Stretching zero-point energy of 2-silylthiophene

Consider the 6 bonds to hydrogen of 2-silylthiophene (SMILES [SiH3]c1cccs1), leaving out all other motion: 1 is Si–H (1.491 Å, a = 1.46 Å⁻¹); 2 and 3 are Si–H (1.493 Å, a = 1.47 Å⁻¹); 4 is C–H (1.090 Å, a = 1.9 Å⁻¹); 5 is C–H (1.091 Å, a = 1.91 Å⁻¹); 6 is C–H (1.092 Å, a = 1.91 Å⁻¹). With Δrᵢ a bond's extension and aᵢ its Morse parameter, let xᵢ = aᵢΔrᵢ ∈ ℝ, pᵢ = −i∂/∂xᵢ and yᵢ = 1 − exp(−xᵢ). Wilson's kinetic matrix and B3LYP/def2-SVP force constants, rounded and without couplings under 0.4%, give symmetric matrices g and f. In cm⁻¹, H = p·gp + y·fy, with

p·gp = 36.9p₁² + 37.4(p₂² + p₃²) + 65.5p₄² + 66.1(p₅² + p₆²) − 0.86(p₁p₂ + p₁p₃) − 0.79p₂p₃,
y·fy = 33900y₁² + 33100(y₂² + y₃²) + 40300y₄² + 39100y₅² + 38900y₆² + 660(y₁y₂ + y₁y₃) + 850y₂y₃.

Bound its lowest eigenvalue E. All claims are about this model, not about experiment.

Bounds, including any figure marked "at least", are rounded outwards (lower ones down, upper ones up); within lower bounds, ε and d·η/2 are rounded up, and the bonds' energies down. The percentages below come from the printed numbers.

Uncoupled, each bond would be a Morse oscillator with energy √(gᵢᵢfᵢᵢ) − gᵢᵢ/4, in all 1109.2159 + 2·1103.2775 + 1608.3250 + 1591.1161 + 1586.9992 = 8102.2112. Since |2gᵢⱼpᵢpⱼ| ≤ ε(gᵢᵢpᵢ² + gⱼⱼpⱼ²) for ε = |gᵢⱼ|/√(gᵢᵢgⱼⱼ), and likewise for f, paying for the cross terms leaves the shares (0.976, 0.977, 0.977, 1, 1, 1) of the gᵢᵢ and (0.98, 0.977, 0.977, 1, 1, 1) of the fᵢᵢ. So E ≥ 1084.82 + 2·1077.9 + 1608.32 + 1591.11 + 1586.99 = 8027.04, and with one quantum in bond 2 the next level is at least 10128.03.

Completing a square with any vector field F(x) gives p·gp ≥ div F − F·g⁻¹F. Take F = N(y − η) for a matrix N with diagonal d, so that div F = Σdᵢ(1 − yᵢ), and put η = f⁻¹d/2. What remains is a quadratic form, and

E ≥ tr N − d·η/2 whenever f − Nᵀg⁻¹N ⪰ 0.

For N = diag(1117.4, 1111.2, 1111.2, 1624.6, 1607.6, 1603.5) that matrix has the pivots 53.9, 7.39, 6.57, 4.96, 2.00, 1.18, and E ≥ 8175.5 − 76.69. The choice N = √(gf) makes the matrix vanish. Its trace is half the sum of the harmonic frequencies 2222.6, 2226.5, 2237.5, 3207.0, 3215.3, 3249.4, which before their rounding is at least 8179.1527. It has d = (1118.31, 1112.49, 1112.49, 1624.70, 1607.64, 1603.52) and η = (0.0162, 0.0164, 0.0164, 0.0202, 0.0206, 0.0206), whose unrounded values give d·η/2 ≤ 76.7502.

From above, take the product of exp(−bᵢ(1 − mᵢ)xᵢ + bᵢyᵢ), with b = (30.31, 29.75, 29.75, 24.8, 24.32, 24.26) and means ⟨y⟩ = m = (0.0162, 0.0164, 0.0164, 0.0202, 0.0206, 0.0206). Its energy is 4012.851 (kinetic) + 4013.129 (variances) + 76.825 (m·fm). Ritz's method multiplies it by polynomials in y. Each distance below is to the best opposite bound, 8102.404868 or 8102.404869, relative to the anharmonic correction 76.7502.

method | bound | distance | time
N diagonal | ≥ 8098.81 | 4.7% | 30 ms
N on bonds that meet (12 entries) | ≥ 8102.4025 | 0.0031% | 30 ms
N full (36 entries) | ≥ 8102.4025 | 0.0031% | 9 ms
degree 0 (1 function) | ≤ 8102.81 | 0.53% | 40 ms
degree 2 (28 functions) | ≤ 8102.4095 | 0.0060% | 40 ms
degree 4 (210 functions) | ≤ 8102.404874 | 7.8×10⁻⁶% | 60 ms
degree 6 (924 functions) | ≤ 8102.404869 | 1.3×10⁻⁶% | 70 ms

Temple's inequality, with the variance 0.0001277 at degree 6 and the next level's bound 10128.03, gives E ≥ 8102.404868. That beats the full N. So 8102.404868 ≤ E ≤ 8102.404869 for 2-silylthiophene, and the uncoupled value is too low by at least 0.19.

Forcing some entries of N to zero, and maximizing its trace again, shows what the 5 kinds of pair with the largest |NᵢⱼNⱼᵢ| are worth; the loss is the fall in the lower bound. Couplings are relative to the geometric mean of the diagonal, and the correlation of the y's is the Ritz state's.

pairs | bonds | in g | in f | correlation | loss
(2,3) | Si–H, Si–H | −0.011 | 0.013 | −0.012 | 2.2
(1,2) (1,3) | Si–H, Si–H | −0.012 | 0.010 | −0.011 | 2.9
(1,4) | Si–H, C–H | 0 | 0 | 0.000 | <0.3
(1,5) | Si–H, C–H | 0 | 0 | 0.000 | <0.3
(1,6) | Si–H, C–H | 0 | 0 | 0.000 | <0.3

For other masses, recalculate the full N, and the Ritz value at degree 6 with b and m adapted to the new g. A deuteron on bond 1 makes g₁₁ = 19.09 and 7792.7118 ≤ E ≤ 7792.7143. A deuteron on bond 2 makes g₂₂ = 19.34 and 7794.2161 ≤ E ≤ 7794.2184. A deuteron on bond 4 makes g₄₄ = 35.33 and 7678.4755 ≤ E ≤ 7678.4779. A deuteron on bond 5 makes g₅₅ = 35.61 and 7682.3631 ≤ E ≤ 7682.3655. A deuteron on bond 6 makes g₆₆ = 35.61 and 7683.4583 ≤ E ≤ 7683.4607. In this model deuterium therefore prefers bond 4 (C–H), by at least 3.8 cm⁻¹.

Gaps and ratios use the printed bounds unless stated. Intermediate decimals and uncertified values are each rounded from full precision. The final lower bound is from Temple's inequality.